Ising model on the compressed body-centred tetragonal lattice, with J₁, J₂, J₃, J₅ and J₆′

The infinite compressed body-centred tetragonal lattice consists of the integer points (x, y, z) with all three coordinates even or all odd, with metric R² = 2x² + 2y² + z². Each site has a spin σ = ±1, and H = Σ J σᵢσⱼ, counting each pair once, with couplings labelled by symmetry class.

class | R² | example | pairs per site
1 | 4 | (0,0,0) to (0,0,2) | 1
2 | 5 | (0,0,0) to (1,1,1) | 4
3 | 8 | (0,0,0) to (2,0,0) | 2
5 | 13 | (0,0,0) to (1,1,3) | 4
6′ | 16 | (0,0,0) to (0,0,4), Δz = ±4 | 1

Bound the ground-state energy per site, E₀, for (J₁, J₂, J₃, J₅, J₆′) = (3, 1, 2, 2, 2), (3, 1, 2, 1, −2), (12, 2, −1, 1, −1), (12, 5, 10, −9, 5) and (20, −17, 9, 6, 1).

With spatial averages C = ⟨σᵢσⱼ⟩, the energy per site is E = J₁C₁ + 4J₂C₂ + 2J₃C₃ + 4J₅C₅ + J₆′C₆′. An inequality that holds in every state of a small cluster can be averaged over all the cluster's symmetry images. That makes it a linear constraint on these moments in any configuration, periodic or not. Below, a, b, c, … are the values on a cluster's sites, in order, and brackets give the classes of their pairs. Each step adds a constraint that the last optimum violates, and minimizes E again. The steps were picked from a wider search, with the final certificate known.

For (3, 1, 2, 2, 2), E = 3C₁ + 4C₂ + 4C₃ + 8C₅ + 2C₆′. Term by term, E ≥ −21 at the moments (C₁, C₂, C₃, C₅, C₆′) = (−1, −1, −1, −1, −1).
On the triangle a (0,0,0), b (2,0,0), c (1,1,3) [ab in class 3; ac, bc in 5], ⟨(a+b+c)²⟩ = 3 + 2C₃ + 4C₅ ≥ 1, as the sum is odd, so L₁ = 1 + C₃ + 2C₅ ≥ 0. It was −2 at the last optimum; now linear programming gives E ≥ −13 at (−1, −1, −1, 0, −1).
On the triangle a (0,0,0), b (1,1,1), c (0,0,2) [ac in 1; ab, bc in 2], (a+b+c)² ≥ 1 gives L₂ = 1 + C₁ + 2C₂ ≥ 0. It was −2; now E ≥ −9 at (−1, 0, −1, 0, −1).
On (0,0,−2), (0,0,0), (0,0,2) [ab, bc in 1; ac in 6′], (a+b+c)² ≥ 1 gives L₃ = 1 + 2C₁ + C₆′ ≥ 0. It was −2; now E ≥ −8 at (0, −1/2, −1, 0, −1).
On (0,0,0), (1,1,1), (0,0,4) [ab in 2; bc in 5; ac in 6′], (a+b+c)² ≥ 1 gives L₄ = 1 + C₂ + C₅ + C₆′ ≥ 0. It was −1/2; now E ≥ −37/5 at (−1/5, −2/5, −1, 0, −3/5).
On (0,0,0), (2,0,0), (1,1,1) [ac, bc in 2; ab in 3], (a+b+c)² ≥ 1 gives L₅ = 1 + 2C₂ + C₃ ≥ 0. It was −4/5; now E ≥ −7 at (−1/3, −1/3, −1/3, −1/3, −1/3).
On a (0,0,−2), b (0,0,0), c (−1,1,1), d (1,1,1), e (0,0,2) [ab, be in 1; bc, bd, ce, de in 2; cd in 3; ac, ad in 5; ae in 6′], ⟨(a+b+c+d+e)²⟩ = 5 + 4C₁ + 8C₂ + 2C₃ + 4C₅ + 2C₆′ ≥ 1, so L₆ = 2 + 2C₁ + 4C₂ + C₃ + 2C₅ + C₆′ ≥ 0. It was −4/3; now E ≥ −6 at (0, 0, −1, 0, −1).
The certificate is E + 6 = 3L₁ + (1/2)L₃ + L₆ + (1/2)(1 + C₆′), in which no term is negative. From above, a search of periodic cells suggests σ = −1 only where 2x + 2y + z ≡ 0, 1, 3, 6 mod 8 (8-site cell). Per cell 4 of 8, 16 of 32, 16 of 16, 16 of 32 and 8 of 8 pairs are antiparallel, which matches the optimum, so E₀ = −6.
Relative to the ordering energy (a uniformly random configuration’s energy minus this one’s), 6, the gap went 250%, 117%, 50%, 33%, 23%, 17%, 0, and dropping one constraint reopens it to 96% (L₁), 17% (L₃) or 17% (L₆). For general couplings the multipliers are 2J₅ − J₂ on L₁, (J₁ − 2J₂)/2 on L₃, J₂ on L₆, 2J₃ − 2J₅ on (1 + C₃) and (2J₆′ − J₁)/2 on (1 + C₆′). Varying J₂ alone, the proof holds for 0 ≤ J₂ ≤ 3/2.

For (3, 1, 2, 1, −2), E = 3C₁ + 4C₂ + 4C₃ + 4C₅ − 2C₆′. With L₁ to L₆, E ≥ −9 at (−1, 0, −1, 0, 1).
The certificate is E + 9 = 2L₁ + 2L₂ + (1 + C₁) + 2(1 + C₃) + 2(1 − C₆′). Take σ = −1 only where x + y + z ≡ 0, 1 mod 4 (4-site cell). Per cell 4 of 4, 8 of 16, 8 of 8, 8 of 16 and 0 of 4 pairs are antiparallel, which matches the optimum, so E₀ = −9.
Relative to the ordering energy, 9, dropping one constraint reopens the gap to 22% (L₁). Dropping just L₂ costs nothing. The simpler choice of σ = −1 only where x − y ≡ 0 mod 4 (2-site cell) has moments (1, 0, −1, 0, 1), so the certificate's nonzero terms are L₂ = 2 and 1 + C₁ = 2, and it lies 2·2 + 2 = 6 above the lower bound.

For (12, 2, −1, 1, −1), E = 12C₁ + 8C₂ − 2C₃ + 4C₅ − C₆′. With L₁ to L₆, E ≥ −19 at (−1, 0, 1, −1, 1).
On (0,0,−2), (0,0,0), (1,1,1) [ab in 1; bc in 2; ac in 5], (a+b+c)² ≥ 1 gives L₇ = 1 + C₁ + C₂ + C₅ ≥ 0. It was −1; now E ≥ −15 at (−1, 0, 1, 0, 1).
The certificate is E + 15 = 2L₂ + 4L₇ + 6(1 + C₁) + 2(1 − C₃) + (1 − C₆′). Take σ = −1 only where z ≡ 0, 1 mod 4 (4-site cell). Per cell 4 of 4, 8 of 16, 0 of 8, 8 of 16 and 0 of 4 pairs are antiparallel, which matches the optimum, so E₀ = −15.
Relative to the ordering energy, 15, the gap went 27%, 0, and dropping one constraint reopens it to 27% (L₂) or 27% (L₇). As C₅ = −(1/2)L₂ + L₇ − (1/2)(1 + C₁), any configuration within ε of E₀ has −(1/4)ε ≤ C₅ ≤ (1/4)ε.

For (12, 5, 10, −9, 5), E = 12C₁ + 20C₂ + 20C₃ − 36C₅ + 5C₆′. With L₁ to L₇, E ≥ −63 at (−1, 0, −1, 1, 1).
On the sites of L₁, (a+b−c)² ≥ 1 gives L₈ = 1 + C₃ − 2C₅ ≥ 0. It was −2; now E ≥ −33 at (0, −1/2, 0, 1/2, −1).
On a (0,0,0), b (2,0,0), c (1,−1,1), d (1,1,1), e (0,0,2), f (1,1,3) [ae, df in 1; ac, ad, bc, bd, ce, de, ef in 2; ab, cd in 3; be, cf in a further class 4, with R² = 12; af, bf in 5], ⟨(2a+b+c+d+e−f)²⟩ = 9 + 2C₁ + 14C₂ + 6C₃ − 6C₅ ≥ 1, so L₉ = 4 + C₁ + 7C₂ + 3C₃ − 3C₅ ≥ 0. It was −1; now E ≥ −95/3 at (0, −1/2, 2/3, 5/6, −1).
On the sites of L₇, (b+c−a)² ≥ 1 gives L₁₀ = 1 − C₁ + C₂ − C₅ ≥ 0. It was −1/3; now E ≥ −31 at (−1/7, −3/7, 3/7, 5/7, −5/7).
On a (1,−1,−1), b (1,1,−1), c (0,0,0), d (2,0,0), e (1,1,1), f (0,0,2), g (2,0,2) [be, cf, dg in 1; ac, ad, bc, bd, ce, de, ef, eg in 2; ab, cd, fg in 3; ae, cg, df in 4; af, ag, bf, bg in 5], ⟨(2a+2b+c+d+e−f−g)²⟩ = 13 + 16C₂ + 12C₃ − 16C₅ ≥ 1, so L₁₁ = 3 + 4C₂ + 3C₃ − 4C₅ ≥ 0. It was −2/7; now E ≥ −151/5 at (−1/5, −2/5, 3/5, 4/5, −3/5).
On (0,0,−2), (2,0,0), (0,0,2) [ab, bc in 4; ac in 6′], (a+b+c)² ≥ 1 gives 1 + C₆′ + 2C₄ ≥ 0. On a (0,0,0), b (2,0,0), c (0,0,2), d (1,−1,3), e (1,1,3) [ac in 1; cd, ce in 2; ab, de in 3; bc in 4; ad, ae, bd, be in 5], ⟨(c+d+e−a−b)²⟩ = 5 − 2C₁ + 4C₂ + 4C₃ − 8C₅ − 2C₄ ≥ 1, so 2 − C₁ + 2C₂ + 2C₃ − 4C₅ − C₄ ≥ 0. Adding these two with weights 1 and 2 cancels C₄ and leaves L₁₂ = 5 − 2C₁ + 4C₂ + 4C₃ − 8C₅ + C₆′ ≥ 0. It was −4/5; now E ≥ −89/3 at (−1/3, −1/3, 1/3, 2/3, −1/3).
The certificate is E + 89/3 = (14/3)L₂ + (13/3)L₃ + (34/3)L₈ + 2L₁₁ + (2/3)L₁₂. Take σ = −1 only where 3x + 3y + 2z ≡ 0, 2, 8 mod 12 (6-site cell). Per cell 4 of 6, 16 of 24, 4 of 12, 4 of 24 and 4 of 6 pairs are antiparallel, which matches the optimum, so E₀ = −89/3.
Relative to the ordering energy, 89/3, the gap went 112%, 11%, 6.7%, 4.5%, 1.8%, 0, and dropping one constraint reopens it to 7.9% (L₂), 18% (L₃), 45% (L₈), 1.5% (L₁₁) or 1.8% (L₁₂). For general couplings the multipliers are (J₁ + 4J₂ − 8J₃ − 8J₅ − 2J₆′)/3 on L₂, (J₁ − 2J₂ + 4J₃ + 4J₅ + 4J₆′)/6 on L₃, (2J₁ − 4J₂ − 4J₃ − 10J₅ − 4J₆′)/3 on L₈, 2J₃ + 2J₅ on L₁₁ and (2J₂ + 2J₆′ − J₁ − 4J₃ − 4J₅)/6 on L₁₂. Varying J₃ alone, the proof holds for 9 ≤ J₃ ≤ 11. Below 9 the structure is beaten by σ = −1 only where z ≡ 0 mod 3 (3-site cell), with moments (−1/3, −1/3, 1, 1, −1/3). Above 11 it is beaten by σ = −1 only where x + y + z ≡ 0, 1 mod 4 (4-site cell), with moments (−1, 0, −1, 0, 1).

For (20, −17, 9, 6, 1), E = 20C₁ − 68C₂ + 18C₃ + 24C₅ + C₆′. With L₁ to L₁₂, E ≥ −105 at (−1, 1, −1, 0, 1).
On the sites of L₂, (a−b+c)² ≥ 1 gives L₁₃ = 1 + C₁ − 2C₂ ≥ 0. It was −2; now E ≥ −67 at (1, 1, −1, 0, −1).
On the sites of L₅, (a+b−c)² ≥ 1 gives L₁₄ = 1 − 2C₂ + C₃ ≥ 0. It was −2; now E ≥ −55 at (1, 1, 1, −1, −1).
On the sites of L₇, (a−b+c)² ≥ 1 gives L₁₅ = 1 − C₁ − C₂ + C₅ ≥ 0. It was −2; now E ≥ −47 at (0, 1/2, 0, −1/2, −1).
On the sites of L₉, ⟨(2a+b−c−d+e+f)²⟩ = 9 + 2C₁ − 14C₂ + 6C₃ + 6C₅ ≥ 1, so L₁₆ = 4 + C₁ − 7C₂ + 3C₃ + 3C₅ ≥ 0. It was −1; now E ≥ −295/7 at (−1/7, 3/7, 3/7, −5/7, −5/7).
On (0,0,−2), (2,0,0), (0,0,2) [ab, bc in 4; ac in 6′], (a+b+c)² ≥ 1 gives 1 + C₆′ + 2C₄ ≥ 0. On a (0,0,0), b (2,0,0), c (0,0,2), d (1,−1,3), e (1,1,3) [ac in 1; cd, ce in 2; ab, de in 3; bc in 4; ad, ae, bd, be in 5], ⟨(a+b−c+d+e)²⟩ = 5 − 2C₁ − 4C₂ + 4C₃ + 8C₅ − 2C₄ ≥ 1, so 2 − C₁ − 2C₂ + 2C₃ + 4C₅ − C₄ ≥ 0. Adding these two with weights 1 and 2 cancels C₄ and leaves L₁₇ = 5 − 2C₁ − 4C₂ + 4C₃ + 8C₅ + C₆′ ≥ 0. It was −8/7; now E ≥ −41 at (−1/3, 1/3, 1/9, −5/9, −1/3).
On a (0,0,0), b (2,0,0), c (1,−1,1), d (1,1,1), e (0,0,2) [ae in 1; ac, ad, bc, bd, ce, de in 2; ab, cd in 3; be in 4], ⟨(a+b−c−d+e)²⟩ = 5 + 2C₁ − 12C₂ + 4C₃ + 2C₄ ≥ 1, so 2 + C₁ − 6C₂ + 2C₃ + C₄ ≥ 0. On a (0,0,0), b (2,0,0), c (0,0,2), d (1,−1,3), e (1,1,3) [ac in 1; cd, ce in 2; ab, de in 3; bc in 4; ad, ae, bd, be in 5], ⟨(a+b−c+d+e)²⟩ = 5 − 2C₁ − 4C₂ + 4C₃ + 8C₅ − 2C₄ ≥ 1, so 2 − C₁ − 2C₂ + 2C₃ + 4C₅ − C₄ ≥ 0. Adding these two cancels C₄ and leaves 4 − 8C₂ + 4C₃ + 4C₅ ≥ 0, or L₁₈ = 1 − 2C₂ + C₃ + C₅ ≥ 0. It was −1/9; now E ≥ −119/3 at (−1/3, 1/3, 1/3, −2/3, −1/3).
The certificate is E + 119/3 = (10/3)L₁ + (1/3)L₃ + (62/3)L₁₃ + (2/3)L₁₇ + 12L₁₈. Take σ = −1 only where x + y − 2z ≡ 0, 2, 4 mod 12 (6-site cell). Per cell 4 of 6, 8 of 24, 4 of 12, 20 of 24 and 4 of 6 pairs are antiparallel, which matches the optimum, so E₀ = −119/3.
Relative to the ordering energy, 119/3, the gap went 165%, 69%, 39%, 18%, 6.2%, 3.4%, 0, and dropping one constraint reopens it to 2.1% (L₁), 0.48% (L₃), 54% (L₁₃), 1.3% (L₁₇) or 3.4% (L₁₈). As C₃ = 1/3 + (1/3)L₁ + (1/3)L₃ − (4/3)L₁₃ − (1/3)L₁₇ + 2L₁₈, any configuration within ε of E₀ has 1/3 − (1/2)ε ≤ C₃ ≤ 1/3 + ε.

The searches whose results were kept took 0.2 s, with candidate clusters and inequalities already listed.